Bounds from closed walks for the attractive Hubbard model on the tetragonal lattice of chains at n = 1

Spin-½ electrons move on an infinite three-dimensional lattice. The bond vectors, in the lattice basis, are of two types:
  α (chains): (1,0,0), with t = 1
  β (between chains): (0,1,0), (0,0,1), with t = 0.5
Each site has six bonds.

  H = −Σ_bonds t T_ij + Σ_sites U d_i,

with T_ij = Σ_σ (c†_iσ c_jσ + h.c.), n_i = n_i↑ + n_i↓ and d_i = n_i↑ n_i↓. Here U = −3. There is n = 1 electron per site, and e is the ground-state energy per site. What do closed walks prove about e and ⟨d⟩?

Bounds are rounded outwards (lower ones down, upper ones up). Gaps come from the printed bounds.

The Langer–Mattis bound. The lattice is bipartite, so averaging over particle–hole conjugation makes every ⟨n_iσ⟩ = ½. Then b_iσ = (2n_i,−σ − 1)c_iσ has {b, b†} = 1 and ⟨{c, b†}⟩ = 0, so c and b obey Pauli's principle as two orbitals would. Since d = (c†b + b†c)/4 + n_σ/2, H is quadratic in them apart from U/4 per site, and a level ε of the hopping matrix gives the block [[ε, −0.375], [−0.375, 0]] for each spin. Filling the negative levels gives
  e ≥ −0.75 − avg √(ε² + 0.5625),
where avg is the mean over that matrix's spectrum. The Fermi sea in a staggered potential ±Δ, averaged over its sign, has ⟨d_i⟩ = ¼ + m_i², m_i being its staggered shift of ⟨n_i↑⟩. With |U|m² ≥ 2Δm − Δ²/|U|,
  e ≤ −0.75 + Δ²/3 − avg √(ε² + Δ²).

The band is ε = −2 cos k₁ − cos k₂ − cos k₃. Let w count the walks of j steps to each site, weighted by the product of their t. Then Σw², averaged over the start, is M_2j = avg ε^2j.
  From the origin, by j:
    1: 1 on (−1,0,0), (1,0,0); 0.5 on (0,−1,0), (0,0,−1), (0,0,1), (0,1,0). Σw² = 3.
    2: 3 on (0,0,0); 1 on (−2,0,0), (−1,−1,0), (−1,0,−1), (−1,0,1), (−1,1,0), (1,−1,0), (1,0,−1), (1,0,1), (1,1,0), (2,0,0); 0.5 on (0,−1,−1), (0,−1,1), (0,1,−1), (0,1,1); 0.25 on (0,−2,0), (0,0,−2), (0,0,2), (0,2,0). Σw² = 20.25.
    3: 6 on (−1,0,0), (1,0,0); 4.125 on 4 sites; 1.5 on 16 sites; 1 on (−3,0,0), (3,0,0); 0.75 on 8 sites; 0.375 on 8 sites; 0.125 on 4 sites. Σw² = 183.75.
    4: 20.25 on (0,0,0); 10.5 on 8 sites; 10 on (−2,0,0), (2,0,0); 7.5 on 4 sites; 4 on 4 sites; 3 on 8 sites; 2 on 8 sites; 1.5 on 24 sites; 1 on (−4,0,0), (4,0,0); 0.5 on 8 sites; 0.375 on 4 sites; 0.25 on 8 sites; 0.0625 on 4 sites. Σw² ≈ 1944.1.
    5: 51.25 on (−1,0,0), (1,0,0); 40.625 on 4 sites; 22.5 on 8 sites; 21.25 on 8 sites; 15 on (−3,0,0), (3,0,0); 12.5 on 8 sites; 9.0625 on 8 sites; 5 on 8 sites; 3.75 on 16 sites; 3.28125 on 4 sites; 2.5 on 16 sites; 1.875 on 8 sites; 1.25 on 24 sites; 1 on (−5,0,0), (5,0,0); 0.3125 on 16 sites; 0.15625 on 8 sites; 0.03125 on 4 sites. Σw² ≈ 22512.
Carried on to j = 6, this gives M_2 = 3, M_4 = 20.25, M_6 = 183.75, M_8 ≈ 1944.1, M_10 ≈ 22512 and M_12 ≈ 276260. Numbers marked ≈ are rounded from exact fractions, which the later steps use.

In x = ε², the square root has negative even derivatives and positive odd ones. So Gauss's quadrature overestimates its mean, and Radau's, with an extra node at x = 0, underestimates it.
  One Gauss node, at M_2: e ≥ −0.75 − √(3 + 0.5625) ≥ −2.6375.
  One Radau node, at M_4/M_2 = 6.75 with weight M_2²/M_4 = 4/9, and Δ = 1.1: −0.75 + 121/300 − (5/9) × 1.1 − (4/9)√(6.75 + 1.21) gives e ≤ −2.2117.
More nodes are zeros of the orthogonal polynomials P_(j+1) = εP_j − a_j P_(j−1), with a_j = 3, 3.75, 251/60, 60569/15060, ≈3.8626, ≈4.1227. An equation with ≈ has rounded coefficients, and the nodes solve the exact one. Each sum is of weight × square root, and its bound is certified from unrounded values.
  Gauss, to M_6: 60x² − 656x + 753 = 0 at 1.30320 and 9.63013; 0.79623 × 1.36591 + 0.20377 × 3.19259 ≈ 1.73813, so e ≥ −2.4882.
  Radau, to M_8, Δ = 0.97: 4016x² − 60060x + 159425 = 0 at 3.45057 and 11.50461; 0.37992 × 0.97000 + 0.51325 × 2.09558 + 0.10683 × 3.52782 ≈ 1.82096, so e ≤ −2.2573.
  Gauss, to M_10: x³ − 18.818x² + 81.929x − 48.476 ≈ 0 at 0.70006, 5.47866 and 12.63907; 0.61597 × 1.12364 + 0.31912 × 2.45788 + 0.06491 × 3.63340 ≈ 1.71233, so e ≥ −2.4624.
  Radau, to M_12, Δ = 0.93: x³ − 22.941x² + 143.58x − 212.14 ≈ 0 at 2.14210, 7.38076 and 13.41766; 0.29311 × 0.93000 + 0.47166 × 1.73407 + 0.19325 × 2.87153 + 0.04198 × 3.77923 ≈ 1.80406, so e ≤ −2.2657.
Walks of 16 steps give −2.4557 ≤ e ≤ −2.2679, and of 24 steps give −2.4530 ≤ e ≤ −2.2687, and of 32 steps give −2.4527 ≤ e ≤ −2.2688, in <0.1 s. By Radau's rule the lower formula is at most −2.4525.

Anderson's bound instead spreads one cell of H − μN over equivalent terms of an operator h on the sites 011 101 110 111 112 211, numbered from 1, and takes its lowest level over all particle numbers. Sites are named by position, so 100 is the site at (1,0,0). The best weights, at μ = −1.5, round to
  h = −(T_14 + T_46)/2 − (T_24 + T_34 + T_45)/3 − 3 d_4 + 1.5 n_4.
With 0, 1, 2, … electrons the lowest levels are about 0.00, −0.43, −1.224, −1.224, −1.224, −1.224, −1.224, −1.224, −1.224, −1.224, −1.224, −0.43, 0.00. The proved minimum gives e ≥ −1.2238 − 1.5 = −2.7238.
Below, U varies, and the best bounds' gap is relative to U/2 minus the upper bound.
U | Langer–Mattis | cluster | upper bound | gap
−0.75 | −1.6599 | −2.0229 | −1.6194 | 3.3%
−1.5 | −1.9028 | −2.2389 | −1.8168 | 8.1%
−3 | −2.4527 | −2.7238 | −2.2688 | 24%
−6 | −3.6945 | −3.8592 | −3.4579 | 52%
−12 | −6.4347 | −6.4716 | −6.2437 | 78%
The cluster is better in no row. At large |U| the two formulas tend to U/2 − 6/|U| and U/2 − 3/|U|.

Thus, at U = −3, −2.4527 ≤ e ≤ −2.2688. The lower bound comes from walks of 32 steps, by a separate certificate that is not shown. Since e is concave in U with slope ⟨d⟩, the chord to U = 0 gives ⟨d⟩ ≥ (−1.4515 + 2.2688)/3 ≥ 0.272, and that to U = −12 gives ⟨d⟩ ≤ (−2.2688 + 6.4347)/9 ≤ 0.463. The bound −1.4515 at U = 0 is from the same Gauss rule. Uncertified, the lower formula's slope is 0.387.